Ground-state conditions that use the Hamiltonian: 7 electrons in 6 orbitals of the radical CCC=[N]

The radical C₃H₆N (SMILES CCC=[N], with its heavy atoms numbered from the left). Bond lengths in Å: C2–C3 1.52; C3–N 1.22. We keep 7 electrons in 6 localized ROHF/6-31G orbitals of the doublet, and freeze the other 24. Filled in the mean field: 1 = σ(C2–C3), 2 = sp(N), 3 = π(C3–N). Half filled: 4 = p(N). Empty: 5 = π*(C3–N), 6 = σ*(C2–C3).

H = Σ h_pq E_pq + ½ Σ (pq|rs)(E_pq E_rs − δ_qr E_ps), where E_pq = a_p†a_q + b_p†b_q, and a and b annihilate up and down electrons. Our bounds are for this finite model, defined by these rounded integrals, with h_pq = h_qp, (pq|rs) = (qp|rs) = (rs|pq) and all others zero. Repulsion integrals under 5 were replaced by their mean field. All energies are in millihartree.
h11 = −3002, h22 = −3394, h33 = −3082, h44 = −3107, h55 = −2802, h66 = −2016, h12 = 21, h13 = −1, h14 = 176, h16 = 275, h24 = 16, h26 = 5, h35 = 283, h46 = 149, h56 = 5
(11|11) = 673, (11|22) = 262, (11|33) = 376, (11|44) = 315, (11|55) = 421, (11|66) = 620, (22|22) = 764, (22|33) = 479, (22|44) = 604, (22|55) = 486, (22|66) = 266, (33|33) = 504, (33|44) = 476, (33|55) = 512, (33|66) = 370, (44|44) = 621, (44|55) = 477, (44|66) = 315, (55|55) = 547, (55|66) = 416, (66|66) = 619
(13|13) = 17, (14|14) = 26, (15|15) = 25, (16|16) = 146, (23|23) = 47, (24|24) = 89, (25|25) = 56, (26|26) = 6, (34|34) = 18, (35|35) = 158, (36|36) = 12, (45|45) = 16, (46|46) = 25, (56|56) = 22
(11|14) = 60, (11|16) = −28, (11|24) = −8, (11|26) = 10, (11|35) = 100, (11|46) = 38, (22|14) = −62, (22|16) = −32, (22|26) = −16, (22|35) = −176, (22|46) = −76, (33|14) = −32, (33|16) = −76, (33|35) = −40, (33|46) = −35, (44|14) = −60, (44|16) = −33, (44|26) = −9, (44|35) = −128, (44|46) = −66, (55|14) = −24, (55|16) = −92, (55|35) = −14, (55|46) = −34, (66|14) = 53, (66|16) = −10, (66|24) = −5, (66|26) = 8, (66|35) = 93, (66|46) = 40
(12|24) = −11, (13|15) = 19, (13|36) = −12, (13|56) = −18, (14|16) = 22, (14|35) = 33, (14|46) = 22, (15|25) = −7, (15|36) = −16, (15|56) = −21, (16|35) = −41, (16|46) = 30, (23|25) = −49, (24|26) = −20, (26|35) = 7, (34|45) = −16, (35|46) = 33, (36|56) = 14

We want to raise a lower bound on the energy E of the lowest doublet by using that it is an eigenstate, and not just any state. The variational 2-RDM (two-electron reduced density matrix) lower bound, or bootstrap, is a semidefinite program. Its unknowns are the one- and two-body moments (expectation values), and it minimizes ⟨H⟩ under conditions that the true state meets. The moments that it finds, the minimizer, need not be those of any state. They can be taken real, and averaged over spin rotations. For an open shell, averaging over rotations makes the program smaller but the bound weaker. They obey the sum rules ⟨N⟩ = 7, ⟨E_pq N⟩ = 7⟨E_pq⟩ and ⟨S²⟩ = ¾. The usual conditions are ⟨O†O⟩ ≥ 0 for every O that removes two electrons (the P condition), adds two (Q) or moves one (G), and each splits into a singlet and a triplet block by the spin of O. We first tried the removal and attachment conditions below on top of P, Q and G, with thresholds just under the exact ones, but together they closed under 1% of the gap. So, to give them more to do, we start with Q alone. At each step we try further conditions, going on to larger ones, up to a limit, if none gains much. We shortlist them by their results, and from that list keep the cheapest that gains at least two thirds as much as the best.

For orbital 1, say, α1 = a1†a1, β1 = b1†b1, α1′ = 1 − α1, n1 = E11, m1 = 2 − n1, q1 = n1 − 1, S1 is its spin, and z1, s1 and d1 project on zero, single and double occupation. A configuration lists the number of electrons in each orbital. The upper bound comes from a trial state, here the lowest doublet eigenvector, at −13178.540. Its main configurations, with their weights rounded down, are 222100 94.4%, 220120 3.3%, 221110 0.70%, 022102 0.55%, 121111 0.20%, 202120 0.12%. Numbers are computed in floating point unless they are called proved. Proved bounds are rounded outwards. Unproved energies and gains can be off by 1 in their last digit, as we round them so that they add up. Working uses the printed numbers, an expectation value given without working uses the unrounded moments, and a 0 may be a small number rounded.

Erdahl's T1 condition is ⟨O†O + OO†⟩ ≥ 0 for any sum O of products of three annihilators. The three-body terms cancel.
If O takes the state into sectors whose energies are all at least E + Δ, then ⟨O†[H, O]⟩ ≥ Δ⟨O†O⟩. With O a combination of single annihilators (removal) or creators (attachment), this is a matrix condition on the two-body moments, as in the extended Koopmans theorem.

We need proved thresholds Δ. The trial state proves E ≤ −13178.540, and P, Q, G and all of T1 prove these bounds on the neighbouring sectors, all rounded outwards.
Removing an electron gives a singlet, at least −12788.237, or a triplet, at least −12715.212. So removal energies are at least −12788.237 − (−13178.540) ≥ 390.
Adding an electron gives a singlet, at least −13057.917, or a triplet, at least −12904.369. So attachment energies are at least −13057.917 − (−13178.540) ≥ 120.

Step 1. Q alone gives −14407.932, which leaves a gap of 1229.392. We show a few of the moments, rounded, in units of 10⁻³. We mostly pick ones that differ a lot from the trial state's, or that a test below depends on.
moment | meaning | trial state | minimizer
d6 | σ*(C2–C3) doubly occupied | 6 | −1467
n6 | electrons in σ*(C2–C3) | 18 | −476
n5n6 | electrons in π*(C3–N) times electrons in σ*(C2–C3) | 4 | 2665
S5·S6 | spin correlation of π*(C3–N) and σ*(C2–C3) | −1 | −894
E53 | an electron from π(C3–N) to π*(C3–N) | 19 | 1086
E53n5 | an electron from π(C3–N) to π*(C3–N), times electrons in π*(C3–N) | −4 | 1086
E53E64 | electrons from π(C3–N) to π*(C3–N) and from p(N) to σ*(C2–C3) | −40 | −539
Against the trial state, the minimizer changes the terms of H that move no electrons by −543.44. Among the others, it saves most on moving an electron from π(C3–N) to π*(C3–N) (−681.47).

The largest Δ at which each condition holds in the trial state is 454 for removal and 168 for attachment, and in the minimizer 317 and 659. That leaves out the eigenvectors of the right-hand side's matrix with eigenvalues under 0.0001.

At each step we search separately for broken removal and attachment inequalities, and reserve up to two numbered tests for them in this step, and up to one in each later step, even if other kinds of test promise more. To find the other numbered tests, we scan thousands of simple inequalities at the minimizer, and pick a few that it breaks, favouring short ones with a large estimated gain. For contrast, we sometimes add one that it meets.

(1) This tests the energy of removing an electron from π(C3–N) and π*(C3–N), with O = b3 + b5. We write out the commutator's largest terms, with the moments as plain numbers, and add the others last.
⟨O†[H, O]⟩ = ⟨−486 E53n6 − 659.5 E53n5 − 245.5 n5n6 + 419.5 m3n5 + 464 − 533 d5 − 348.5 E53q4 + …⟩ = −486(−2.145) − 659.5(1.0855) − 245.5(2.665) + 419.5(1.3196) + 464 − 533(−0.8323) − 348.5(1.0473) + (−266.34) ≈ 502.19
⟨O†O⟩ = ⟨1 − ½ m3 + ½ n5 + E53⟩ = 1.8395
With Δ = 390, ⟨O†[H, O]⟩ − Δ⟨O†O⟩ = 502.19 − 390(1.8395) = −215.215, which is impossible. The trial state gives 109.71. Mixing in 215.215/324.925 ≈ 66% of the trial state would repair it, so alone it can close at most that much of the gap.

(2) X = α1′ − α6 − β6 takes integer values, so X(X − 1) ≥ 0.
⟨½X(X − 1)⟩ = ⟨α6 + β6 − α1′α6 − α1′β6 + α6β6⟩ = −238 + (−238) − 3 − 3 + (−1467) = −1949, which is impossible. The trial state gives 10.

T2 is like T1, but for products of a creator followed by two annihilators. Braces limit O to some orbitals. Three sets in braces give the orbitals for each of O's three factors. Doublet or quartet limits O to that spin.
A condition's cost is its number of Lagrange multipliers: one for an equation or inequality, and r(r + 1)/2 for each spin block with r rows, which makes 2034 for P, Q and G. Its least eigenvalue is that of its matrix at the current minimizer, in the moments' units, with a row for each distinct product of operators. Its gain is the rise in the bound when we add it and solve again.
To search for good orbitals for a type of condition, we estimate the gains of many choices, solve with up to three of the most promising, and list the best. Other candidates may just take the orbitals of a numbered test. In all we solve with 12 conditions, and list 10.
condition | cost | least eigenvalue | gain
(2) alone | 1 | – | 384.132
(1) alone | 1 | – | 49.872
doublet T2 on {6}†{6}{4,6} | 6 | −1709 | 588.942
attachment energies ≥ 120 | 21 | – | 0.000
removal energies ≥ 390 | 21 | – | 56.835
T1 on {1,4,6} | 37 | −1490 | 597.201
triplet P | 120 | −285 | 593.196
singlet P | 231 | −1491 | 855.961
singlet G | 666 | −3720 | 1158.359
triplet G | 666 | −1742 | 967.069
We keep singlet P, and the gap falls to 373.431.

Step 2.
moment | meaning | trial state | minimizer
m3 | holes in π(C3–N) | 79 | 461
n5 | electrons in π*(C3–N) | 82 | 508
E53 | an electron from π(C3–N) to π*(C3–N) | 19 | 99
E53n6 | an electron from π(C3–N) to π*(C3–N), times electrons in σ*(C2–C3) | −1 | −1055
E63E56 | electrons from π(C3–N) to σ*(C2–C3) and from σ*(C2–C3) to π*(C3–N) | 1 | 1043

(3) This tests the amplitude for moving an electron from π(C3–N) to π*(C3–N) with the P operators u = a3a6 and v = a5a6.
⟨u†u⟩ = ⟨α3α6⟩ = ⟨α6 − α3′α6⟩ = −21 − 25 = −46, which is already impossible
⟨v†v⟩ = ⟨α5α6⟩ = 92
⟨u†v⟩ = ⟨a5†a3α6⟩ = −350
For O = u + v, ⟨O†O⟩ = −46 + 92 + 2(−350) = −654, which is impossible. The trial state gives 8.

(4) This tests the amplitude for moving an electron from π(C3–N) to π*(C3–N) with the T2 operators u = b3†a3b5 and v = β6a3, writing (u,v) for ⟨u†v + vu†⟩.
(u,u) = ⟨α3β3′β5 + α3′β3β5′⟩ = ⟨α3′ − α3′β3′ − α3′β5 + β3′β5⟩ = 231 − 91 − 223 + 231 = 148
(v,v) = ⟨α3β6 + α3′β6⟩ = ⟨β6⟩ = −21, which is already impossible
(u,v) = ⟨−b5†b3β6⟩ = 350
For O = u − v, (O,O) = 148 + (−21) − 2(350) = −573, which is impossible. The trial state gives 14.4.

The stability condition is ⟨[O†, [H, O]]⟩ ≥ 0 for every combination O of the E_pq, which keeps N and S and so can't lower the energy.
We solve with 15 conditions, and list 11.
condition | cost | least eigenvalue | gain
(3) alone | 1 | – | 114.609
(4) with any coefficients | 3 | −297 | 88.901
doublet T2 on {6}†{4}{3,5} | 10 | −513 | 46.513
removal energies ≥ 390 | 21 | – | 0.000
attachment energies ≥ 120 | 21 | – | 0.000
T1 on {3,5,6} | 37 | −468 | 154.205
T2 on {3,6}†{3}{5,6} | 46 | −405 | 107.523
triplet P | 120 | −344 | 187.902
singlet G | 666 | −916 | 350.681
triplet G | 666 | −235 | 162.486
stability condition | 666 | – | 0.000
The last addition has cut the gain of removal energies ≥ 390 from 56.835 to 0.000. We keep singlet G, and the gap falls to 22.750.

Step 3.
moment | meaning | trial state | minimizer
n5 | electrons in π*(C3–N) | 82 | 158
n6 | electrons in σ*(C2–C3) | 18 | −11
z1 | σ(C2–C3) empty | 6 | 18
S4·S5 | spin correlation of p(N) and π*(C3–N) | −5 | 26
E61² | a pair from σ(C2–C3) to σ*(C2–C3) | −152 | −264

(5) W = S5·S6 − 3 S2·S6 vanishes unless σ*(C2–C3) has an unpaired electron. If only orbital 5 has one too, W ≥ −¾, and if only 2 has, W ≥ −¾. If both have, W is −½ in the quartet and ½ ± ½√13 in the doublets. So, rounding down, W ≥ −(11/8) s6.
⟨(11/8) s6 + S5·S6 − 3 S2·S6⟩ = (11/8)(−51) + (−14) − 3(−6) ≈ −66, which is impossible. The trial state gives 5.7.

(6) The spin of σ(C2–C3) can't pair fully with π(C3–N) and σ*(C2–C3) at once. They have spin j ≤ 1, and its product with a spin ½ is at least −(j + 1)/2. So S1·(S3 + S6) ≥ −s1.
⟨s1 + S1·S3 + S1·S6⟩ = −4 + (−7) + (−16) = −27, which is impossible. The trial state gives 4.1.

We solve with 11 conditions, and list 8.
condition | cost | least eigenvalue | gain
(5) alone | 1 | – | 3.460
(6) alone | 1 | – | 4.004
doublet T2 on {4}†{3,5}{3,5} | 10 | −26 | 4.152
removal energies ≥ 390 | 21 | – | 0.000
attachment energies ≥ 120 | 21 | – | 0.000
T1 on {1,4,6} | 37 | −14 | 5.983
triplet P | 120 | −22 | 7.341
triplet G | 666 | −33 | 11.900
We keep triplet G, and the gap falls to 10.850.

Step 4. The unit is now 10⁻⁴.
moment | meaning | trial state | minimizer
m1n6 | holes in σ(C2–C3) times electrons in σ*(C2–C3) | 285 | 428
S3·S5 | spin correlation of π(C3–N) and π*(C3–N) | −5 | −50
S4·S5 | spin correlation of p(N) and π*(C3–N) | −46 | 11
S4·S6 | spin correlation of p(N) and σ*(C2–C3) | −5 | −25
E53E64 | electrons from π(C3–N) to π*(C3–N) and from p(N) to σ*(C2–C3) | −404 | −1011
Against the trial state, the minimizer changes the terms of H that move no electrons by +11.01. Among the others, it saves most on moving two electrons from π(C3–N) and p(N) to π*(C3–N) and σ*(C2–C3) (−4.00), then a pair from σ(C2–C3) to σ*(C2–C3) (−3.89), then two electrons from σ(C2–C3) and π(C3–N) to p(N) and π*(C3–N) (−3.10).

(7) X = α4 + α6 − α1′ takes integer values, so X(X − 1) ≥ 0.
⟨½X(X − 1)⟩ = ⟨α1′ − α1′α4 − α1′α6 + α4α6⟩ = 119 − 73 − 110 + 49 = −15, which is impossible. The trial state gives 5.7. So alone it can close at most 15/20.7 ≈ 72% of the gap.

We solve with 21 conditions, and list 11.
condition | cost | least eigenvalue | gain
(7) alone | 1 | – | 0.246
T1 on {1,6} | 3 | −4.9 | 0.138
doublet T2 on {4}†{3,5}{3,5} | 10 | −145 | 1.892
(7) for every choice of orbitals | 20 | – | 0.250
attachment energies ≥ 120 | 21 | – | 0.000
removal energies ≥ 390 | 21 | – | 0.000
T1 on {3,4,5} | 37 | −124 | 1.503
T2 on {1,4,6}†{3,5}{3,5} | 84 | −159 | 2.328
triplet P | 120 | −2.3 | 0.030
T1 on {1,6}{3,5}{4,6} | 126 | −59 | 3.019
doublet T2 on {3,5}†{1,6}{1,4,6} | 136 | −56 | 2.477
We keep T2 on {1,4,6}†{3,5}{3,5}, and the gap falls to 8.522.

Step 5.
moment | meaning | trial state | minimizer
m1n5 | holes in σ(C2–C3) times electrons in π*(C3–N) | 54 | 221
S2·S3 | spin correlation of sp(N) and π(C3–N) | 0 | 5
S2·S4 | spin correlation of sp(N) and p(N) | 0 | 7
S3·S5 | spin correlation of π(C3–N) and π*(C3–N) | −5 | −57
E53E64 | electrons from π(C3–N) to π*(C3–N) and from p(N) to σ*(C2–C3) | −404 | −955

(8) Let T = S1 + S4 + S6, the spin of σ(C2–C3), p(N) and σ*(C2–C3), and X = s4 − s1 − s6. If just 4 is singly occupied, X = 1 and a spin is left over, so T² ≥ ¾. Otherwise X ≤ 0. So T² ≥ ¾X.
⟨T² − ¾X⟩ = ⟨(3/2) s1 + (3/2) s6 + 2 S1·S4 + 2 S1·S6 + 2 S4·S6⟩ = (3/2)(30) + (3/2)(27) + 2(−9) + 2(−9) + 2(−17) = 15.5, so it holds. The trial state gives 129.

(9) While sp(N) holds one electron, the other orbitals have spin 0 or 1, to make ½ in all. Then S2·S = ½(S² + S2² − (S − S2)²) is ¾ or −¼. So S2·S ≤ ¾ s2.
⟨S2·S⟩ = ⟨¾ s2 + S1·S2 + S2·S3 + S2·S4 + S2·S5 + S2·S6⟩ = ¾(6) + 2 + 5 + 7 + 3 + 2 = 23.5
⟨¾ s2 − S2·S⟩ = ¾(6) − 23.5 = −19, which is impossible. The trial state gives 0.9.

T2′ extends T2 by letting each of its two squares add its own single annihilators, on any of the same orbitals, to O.
We solve with 30 conditions, and list 12. From a long list like this one we also drop some at random, but never the best of all.
condition | cost | least eigenvalue | gain
(9) alone | 1 | – | 0.195
(8) alone | 1 | – | 0.000
(9) for every choice of orbitals | 6 | – | 0.195
removal energies ≥ 390 | 21 | – | 0.000
attachment energies ≥ 120 | 21 | – | 0.000
triplet P | 120 | −4.9 | 0.094
T1 on {1,6}{3,5}{4,6} | 126 | −54 | 2.504
doublet T2 on {1,6}†{1,6}{3,5} | 136 | −33 | 0.745
T1 on {1,3,5,6} | 220 | −38 | 2.012
doublet T2 on {1,4,6}†{3,5}{1,4,6} | 666 | −58 | 2.838
T2′ on {1,3,4,6}†{1,5}{1,6} | 819 | −36 | 1.379
T1 on {1,3,4,5,6} | 875 | −55 | 4.706
We keep T1 on {1,3,4,5,6}, and the gap falls to 3.816.

How much does the threshold matter? The least removal energy, from the sectors' lowest eigenvalues, is 393.4. We impose the removal condition with several thresholds, valid or not.
Δ | bound at the start | with our other additions
290 | −14406.662 | −13182.356
390 | −14351.097 | −13182.356
459 | −14261.340 | −13182.234
484 | −14217.548 | −13176.380
554 | −14059.296 | over 100 above the trial state
From Δ = 484 on, a result lies above the trial state's −13178.540. So a threshold that is only guessed can give a false bound.

Our five additions cost 2522. Leaving out each addition in turn would lose 0.531, 8.914, 2.224, 0.190 and 4.706. For comparison, P, Q and G leave 10.820 alone, or 0.393 with all of T2′.

For the member of the multiplet with Sz = S, which S₊ annihilates, instead of the average over rotations, P, Q and G alone would cost 5772 and leave an energy gap of 4.286.

For the conditions that we kept, the Lagrange multipliers write H as a constant plus terms with nonnegative expectation values (a sum-of-squares certificate, too long to print). Rounding them and the trial state, checking in exact arithmetic and rounding the result outwards proves −13182.357 ≤ E ≤ −13178.540.
Evaluating the certificate in the trial state shows where the remaining gap is, rounded so as to add up: 0.965 in Q, 0.148 in singlet P, 0.861 in singlet G, 0.490 in triplet G, 0.240 in T2 on {1,4,6}†{3,5}{3,5} and 1.112 in T1 on {1,3,4,5,6}.